Cutting planes from counting electrons and coupling spins: the valence electrons of SiF at 2.95 Å

SiF, with its nuclei 2.95 Å apart along z. We keep 11 electrons in 8 atom-centred combinations of ROHF/cc-pVDZ orbitals of the doublet, and freeze the other 12. They are 1 = p(Si→F), 2 = p(F→Si), 3 = s(F), 4 = px(F), 5 = py(F), 6 = s(Si), 7 = px(Si), 8 = py(Si).

H = Σ h_pq E_pq + ½ Σ (pq|rs)(E_pq E_rs − δ_qr E_ps), where E_pq = a_p†a_q + b_p†b_q, and a and b annihilate up and down electrons. Our bounds are for this finite model, defined by these rounded integrals, with h_pq = h_qp, (pq|rs) = (qp|rs) = (rs|pq) and all others zero. Repulsion integrals under 2 were replaced by their mean field. All energies are in millihartree.
h11 = −2702, h22 = −6218, h33 = −7074, h44 = −6213, h55 = −6211, h66 = −2807, h77 = −2451, h88 = −2456, h12 = 24, h13 = −81, h16 = −302, h23 = −211, h26 = 32, h36 = −5, h47 = 12, h58 = 27
(11|11) = 377, (11|22) = 222, (11|33) = 198, (11|44) = 203, (11|55) = 203, (11|66) = 374, (11|77) = 334, (11|88) = 332, (22|22) = 870, (22|33) = 825, (22|44) = 781, (22|55) = 781, (22|66) = 182, (22|77) = 178, (22|88) = 180, (33|33) = 911, (33|44) = 852, (33|55) = 851, (33|66) = 165, (33|77) = 164, (33|88) = 165, (44|44) = 876, (44|55) = 789, (44|66) = 169, (44|77) = 168, (44|88) = 169, (55|55) = 876, (55|66) = 169, (55|77) = 167, (55|88) = 169, (66|66) = 428, (66|77) = 385, (66|88) = 380, (77|77) = 381, (77|88) = 335, (88|88) = 374
(12|12) = 4, (16|16) = 76, (17|17) = 21, (18|18) = 22, (23|23) = 153, (24|24) = 46, (25|25) = 46, (34|34) = 169, (35|35) = 169, (45|45) = 43, (67|67) = 85, (68|68) = 82, (78|78) = 21
(11|13) = −6, (11|16) = 20, (11|23) = 23, (11|36) = −2, (22|12) = −9, (22|13) = 7, (22|16) = 42, (22|23) = 49, (22|26) = −7, (22|47) = −2, (22|58) = −4, (33|12) = −14, (33|13) = 11, (33|16) = 35, (33|23) = −46, (33|26) = −8, (33|36) = 3, (33|47) = −3, (33|58) = −6, (44|12) = −10, (44|13) = 8, (44|16) = 37, (44|23) = 10, (44|26) = −7, (44|47) = −3, (44|58) = −5, (55|12) = −10, (55|13) = 8, (55|16) = 37, (55|23) = 10, (55|26) = −7, (55|47) = −2, (55|58) = −5, (66|12) = −7, (66|13) = −7, (66|16) = −10, (66|23) = 16, (66|36) = −2, (66|47) = −2, (66|58) = −2, (77|12) = −4, (77|13) = −6, (77|16) = 2, (77|23) = 15, (77|26) = −2, (77|36) = −2, (77|47) = −2, (77|58) = −2, (88|12) = −4, (88|13) = −6, (88|16) = 5, (88|23) = 15, (88|26) = −2, (88|36) = −2, (88|47) = −2, (88|58) = −2
(12|16) = 7, (12|23) = 5, (13|23) = −7, (14|34) = 3, (14|67) = 2, (15|35) = 3, (15|68) = 2, (16|23) = 7, (16|26) = −4, (16|36) = −2, (17|24) = 2, (17|34) = 3, (17|67) = 4, (18|25) = 2, (18|35) = 3, (18|68) = 6, (23|36) = −3, (24|34) = 21, (24|67) = 2, (25|35) = 21, (25|68) = 2, (27|67) = −2, (28|68) = −2, (34|67) = 4, (35|38) = −2, (35|68) = 4

How far can a lower bound on the energy E of the lowest doublet be raised by linear inequalities that can be derived by hand, with no new matrix conditions? The variational 2-RDM (two-electron reduced density matrix) lower bound, or bootstrap, is a semidefinite program. Its unknowns are the one- and two-body moments (expectation values), and it minimizes ⟨H⟩ under conditions that the true state meets. The moments that it finds, the minimizer, need not be those of any state. They can be taken real, and averaged over spin rotations and the changes of orbitals' signs that leave H unchanged. For an open shell, averaging over rotations makes the program smaller but the bound weaker. We start with the sum rules ⟨N⟩ = 11, ⟨E_pq N⟩ = 11⟨E_pq⟩ and ⟨S²⟩ = ¾, and with ⟨O†O⟩ ≥ 0 for every O that removes two electrons (the P condition), adds two (Q) or moves one (G). At each step we try several further conditions, and keep the cheapest that gains at least half as much as the best.

For orbital 1, say, n1 = E11, m1 = 2 − n1, q1 = n1 − 1, S1 is its spin, and z1, s1 and d1 project on zero, single and double occupation. A configuration lists the number of electrons in each orbital. The upper bound comes from a trial state, here the lowest doublet eigenvector, at −32606.091. Its main configurations, with their weights rounded down, are 11222201 52.9%, 02222201 39.9%, 02212211 3.1%, 11222021 1.0%, 02222021 0.70%, 02221202 0.62%. Numbers are computed in floating point unless they are called proved. Proved bounds are rounded outwards. Unproved energies and gains can be off by 1 in their last digit, as we round them so that they add up. Working uses the printed numbers, an expectation value given without working uses the unrounded moments, and a 0 may be a small number rounded.

Step 1. P, Q and G give −32617.630, which leaves a gap of 11.539. We show a few of the moments, rounded, in units of 10⁻⁴. We mostly pick ones that differ a lot from the trial state's, or that a test below depends on.
moment | meaning | trial state | minimizer
n7 | electrons in px(Si) | 695 | 3169
s8 | py(Si) singly occupied | 9932 | 8181
z6 | s(Si) empty | 226 | 501
S2·S6 | spin correlation of p(F→Si) and s(Si) | −12 | −112
S6·S7 | spin correlation of s(Si) and px(Si) | 0 | 121
S6·S8 | spin correlation of s(Si) and py(Si) | 4 | 224
E86² | a pair from s(Si) to py(Si) | 2 | −758
Against the trial state, the minimizer changes the terms of H that move no electrons by +2.86. Among the others, it saves most on moving a pair from s(Si) to py(Si) (−6.23), then a pair from s(Si) to p(Si→F) (−5.73), then an electron from s(Si) to p(Si→F) (−1.93).

To find the numbered tests, we scan thousands of simple inequalities at the minimizer, and pick a few that it breaks, favouring short ones with a large estimated gain.

(1) An odd number of electrons in py(Si) leaves a net spin. With Y = q8 and T = 2 S6 − S8, Y + 2Tz is odd, so its square is at least 1, and averaging over rotations gives 3Y² + 4T² ≥ 3.
⟨Y²⟩ = ⟨1 − s8⟩ = 10000 − 8181 = 1819
⟨T²⟩ = ⟨3 s6 + ¾ s8 − 4 S6·S8⟩ = 3(49) + ¾(8181) − 4(224) ≈ 5387
⟨3Y² + 4T² − 3⟩ = 3(1819) + 4(5387) − 30000 = −2995, which is impossible. The trial state gives 294.

(2) The spin of s(Si) can't pair fully with p(F→Si) and py(F) at once. They have spin j ≤ 1, and its product with a spin ½ is at least −(j + 1)/2. So S6·(S2 + S5) ≥ −s6.
⟨s6 + S2·S6 + S5·S6⟩ = 49 + (−112) + (−8) = −71, which is impossible. The trial state gives 17.1. Mixing in 71/88.1 ≈ 81% of the trial state would repair it, so alone it can close at most that much of the gap.

(3) While s(Si) holds one electron, the other orbitals have spin 0 or 1, to make ½ in all. Then S6·S = ½(S² + S6² − (S − S6)²) is ¾ or −¼. So S6·S ≤ ¾ s6.
⟨S6·S⟩ = ⟨¾ s6 + S1·S6 + S2·S6 + S3·S6 + S4·S6 + S5·S6 + S6·S7 + S6·S8⟩ = ¾(49) + 112 + (−112) + (−1) + (−18) + (−8) + 121 + 224 ≈ 355
⟨¾ s6 − S6·S⟩ = ¾(49) − 355 ≈ −318, which is impossible. The trial state gives 16.4.

A condition's cost is its number of Lagrange multipliers: one for an equation or inequality, and r(r + 1)/2 for each spin block with r rows, which makes 6304 for P, Q and G. Its gain is the rise in the bound when we add it and solve again.
condition | cost | gain
(1) alone | 1 | 1.318
(2) alone | 1 | 0.281
(3) alone | 1 | 1.929
(3) for every choice of orbitals | 8 | 1.929
(1) for every choice of orbitals | 56 | 1.997
(2) for every choice of orbitals | 168 | 0.487
We keep (3) alone, and the gap falls to 9.610.

Step 2.
moment | meaning | trial state | minimizer
n7 | electrons in px(Si) | 695 | 2801
z6 | s(Si) empty | 226 | 388
S2·S8 | spin correlation of p(F→Si) and py(Si) | −1049 | −1667
S6·S8 | spin correlation of s(Si) and py(Si) | 4 | 114
E86² | a pair from s(Si) to py(Si) | 2 | −534

(4) The spin of py(Si) can couple to s(Si) only while that holds one electron, and S6·S8 is −¾ in a singlet and ¼ in a triplet. So S6·S8 ≤ ¼ s6.
⟨¼ s6 − S6·S8⟩ = ¼(72) − 114 = −96, which is impossible. The trial state gives 3.8.

(5) W = 2 S1·S2 + S2·S8 vanishes unless p(F→Si) has an unpaired electron. If only orbital 1 has one too, W ≥ −3/2, and if only 8 has, W ≥ −¾. If both have, W is ¾ in the quartet and −¾ ± ½√3 in the doublets. So, rounding down, W ≥ −(13/8) s2.
⟨(13/8) s2 + 2 S1·S2 + S2·S8⟩ = (13/8)(5287) + 2(−3727) + (−1667) ≈ −530, which is impossible. The trial state gives 110. So alone it can close at most 530/640 ≈ 83% of the gap.

(6) The spin of s(Si) can't pair fully with p(F→Si), px(F) and py(F) at once. They have spin j ≤ 3/2. So S6·(S2 + S4 + S5) ≥ −(5/4) s6.
⟨(5/4) s6 + S2·S6 + S4·S6 + S5·S6⟩ = (5/4)(72) + (−71) + (−69) + (−30) = −80, which is impossible. The trial state gives 24.5. So alone it can close at most 80/104.5 ≈ 77% of the gap.

condition | cost | gain
(4) alone | 1 | 0.276
(5) alone | 1 | 0.137
(6) alone | 1 | 0.542
(1) alone | 1 | 0.125
(4) for every choice of orbitals | 56 | 0.972
(1) for every choice of orbitals | 56 | 0.221
(5) for every choice of orbitals | 336 | 0.388
The last addition has cut the gain of (1) from 1.318 to 0.125. We keep (6) alone, and the gap falls to 9.068.

Step 3.
moment | meaning | trial state | minimizer
n7 | electrons in px(Si) | 695 | 2734
z6 | s(Si) empty | 226 | 377
m6n7 | holes in s(Si) times electrons in px(Si) | 733 | 1403
S2·S8 | spin correlation of p(F→Si) and py(Si) | −1049 | −1569
E86² | a pair from s(Si) to py(Si) | 2 | −508

(7) W = S2·S6 − 2 S6·S8 vanishes unless s(Si) has an unpaired electron. If only orbital 2 has one too, W ≥ −¾, and if only 8 has, W ≥ −½. If both have, W is −¼ in the quartet and ¼ ± ½√7 in the doublets. So, rounding down, W ≥ −(9/8) s6.
⟨(9/8) s6 + S2·S6 − 2 S6·S8⟩ = (9/8)(70) + (−43) − 2(97) ≈ −158, which is impossible. The trial state gives 13.6.

(8) An odd number of electrons in s(F) and s(Si) leaves a net spin. With Y = m3 − m6 + 2 n7 − 1 and T = S3 + S6, Y + 2Tz is odd, so 3Y² + 4T² ≥ 3.
⟨Y²⟩ = ⟨1 − m3 + 3 m6 + 2 z3 + 2 z6 + 8 d7 − 2 m3m6 + 4 m3n7 − 4 m6n7⟩ = 10000 − 43 + 3(824) + 2(1) + 2(377) + 8(196) − 2(12) + 4(17) − 4(1403) = 9185
⟨T²⟩ = ⟨¾ s3 + ¾ s6 + 2 S3·S6⟩ = ¾(41) + ¾(70) + 2(−1) ≈ 81
⟨3Y² + 4T² − 3⟩ = 3(9185) + 4(81) − 30000 = −2121, which is impossible. The trial state gives 1327. So alone it can close at most 2121/3448 ≈ 62% of the gap.

(9) While p(F→Si) holds one electron, the other orbitals have spin 0 or 1, to make ½ in all. Then S2·S = ½(S² + S2² − (S − S2)²) is ¾ or −¼. So S2·S ≥ −¼ s2.
⟨S2·S⟩ = ⟨¾ s2 + S1·S2 + S2·S3 + S2·S4 + S2·S5 + S2·S6 + S2·S7 + S2·S8⟩ = ¾(5275) + (−3749) + (−3) + 0 + 0 + (−43) + (−485) + (−1569) ≈ −1893
⟨¼ s2 + S2·S⟩ = ¼(5275) + (−1893) ≈ −574, which is impossible. The trial state gives 534. So alone it can close at most 574/1108 ≈ 52% of the gap.

condition | cost | gain
(7) alone | 1 | 0.131
(8) alone | 1 | 0.115
(9) alone | 1 | 0.282
(7), (8) and (9) | 3 | 0.449
(9) for every choice of orbitals | 8 | 0.571
(4) for every choice of orbitals | 56 | 0.433
(7) for every choice of orbitals | 336 | 0.357
(8) for every choice of orbitals | 336 | 0.147
(5) for every choice of orbitals | 336 | 0.100
We keep (7), (8) and (9), and the gap falls to 8.619.

Step 4.
moment | meaning | trial state | minimizer
n7 | electrons in px(Si) | 695 | 2694
q8 | excess electrons in py(Si) | 67 | −1355
z6 | s(Si) empty | 226 | 358
m5q8 | holes in py(F) times excess electrons in py(Si) | 67 | 132
E86² | a pair from s(Si) to py(Si) | 2 | −506
Against the trial state, the minimizer changes the terms of H that move no electrons by +1.45. Among the others, it saves most on moving a pair from s(Si) to py(Si) (−4.16), then an electron from s(Si) to p(Si→F) (−3.75), then a pair from s(Si) to p(Si→F) (−3.36).

(10) X = m5 − q8, or 3 less the electrons in py(F) and py(Si), takes integer values, so X² ≥ X.
⟨X⟩ = ⟨m5 − q8⟩ = 268 − (−1355) = 1623
⟨X²⟩ = ⟨1 + m5 + 2 z5 − s8 − 2 m5q8⟩ = 10000 + 268 + 2(0) − 8547 − 2(132) = 1457
⟨½X(X − 1)⟩ = ½(1457) − ½(1623) = −83, which is impossible. The trial state gives 0.5.

(11) The spin of px(Si) can couple to s(Si) only while that holds one electron. So S6·S7 ≤ ¼ s6.
⟨¼ s6 − S6·S7⟩ = ¼(57) − 61 ≈ −47, which is impossible. The trial state gives 7.4.

(12) An odd number of electrons in p(F→Si), px(F) and py(F) leaves a net spin. With Y = q2 − m4 − m5 and T = S2 + S4 + S5 + 2 S6, Y + 2Tz is odd, so 3Y² + 4T² ≥ 3.
⟨Y²⟩ = ⟨1 + m4 + m5 − s2 + 2 z4 + 2 z5 − 2 q2m4 − 2 q2m5 + 2 m4m5⟩ = 10000 + 642 + 268 − 5231 + 2(0) + 2(0) − 2(635) − 2(265) + 2(0) = 3879
⟨T²⟩ = ⟨¾ s2 + ¾ s4 + ¾ s5 + 3 s6 + 2 S2·S4 + 2 S2·S5 + 4 S2·S6 + 2 S4·S5 + 4 S4·S6 + 4 S5·S6⟩ = ¾(5231) + ¾(641) + ¾(268) + 3(57) + 2(0) + 2(−1) + 4(−14) + 2(0) + 4(−39) + 4(−19) = 4486
⟨3Y² + 4T² − 3⟩ = 3(3879) + 4(4486) − 30000 = −419, which is impossible. The trial state gives 219. So alone it can close at most 419/638 ≈ 66% of the gap.

A triangle inequality says that the probabilities of an occupation pattern on three spin orbitals and of its opposite have a nonnegative sum.
condition | cost | gain
(10) alone | 1 | 0.020
(11) alone | 1 | 0.197
(12) alone | 1 | 0.199
(10), (11) and (12) | 3 | 0.301
(10) for every choice of orbitals | 28 | 0.023
(11) for every choice of orbitals | 56 | 0.308
(4) for every choice of orbitals | 56 | 0.308
(5) for every choice of orbitals | 336 | 0.029
all triangle inequalities | 1120 | 0.075
We keep (12) alone, and the gap falls to 8.420.

In one more step we solve with 8 conditions, but the one that we would keep narrows the gap by under 1%. We stop without it.

Erdahl's T1 condition is ⟨O†O + OO†⟩ ≥ 0 for any sum O of products of three annihilators. The three-body terms cancel. T2 is like T1, but for products of a creator followed by two annihilators. T2′ extends T2 by letting each of its two squares add its own single annihilators, on any of the same orbitals, to O.
These four additions cost 6, and close 27% of the gap. Leaving out each addition in turn would lose 0.815, 0.000, 0.375 and 0.199. So (6) could now be dropped. For comparison, P, Q and G would leave 6.875 with all of T1 at a cost of 15792, or 0.479 with all of T2′ at a cost of 164856. On top of all of T2′, our inequalities would add next to nothing.

For the member of the multiplet with Sz = S, which S₊ annihilates, instead of the average over rotations, P, Q and G alone would cost 18200 and leave an energy gap of 4.800.

For the conditions that we kept, the Lagrange multipliers write H as a constant plus terms with nonnegative expectation values (a sum-of-squares certificate, too long to print). Rounding them and the trial state, checking in exact arithmetic and rounding the result outwards proves −32614.511 ≤ E ≤ −32606.090.
Evaluating the certificate in the trial state shows where the remaining gap is, rounded so as to add up: 0.979 in P, 2.899 in Q, 3.578 in G, 0.168 in (3), 0.643 in (7), (8) and (9) and 0.153 in (12). The other condition has under 0.001.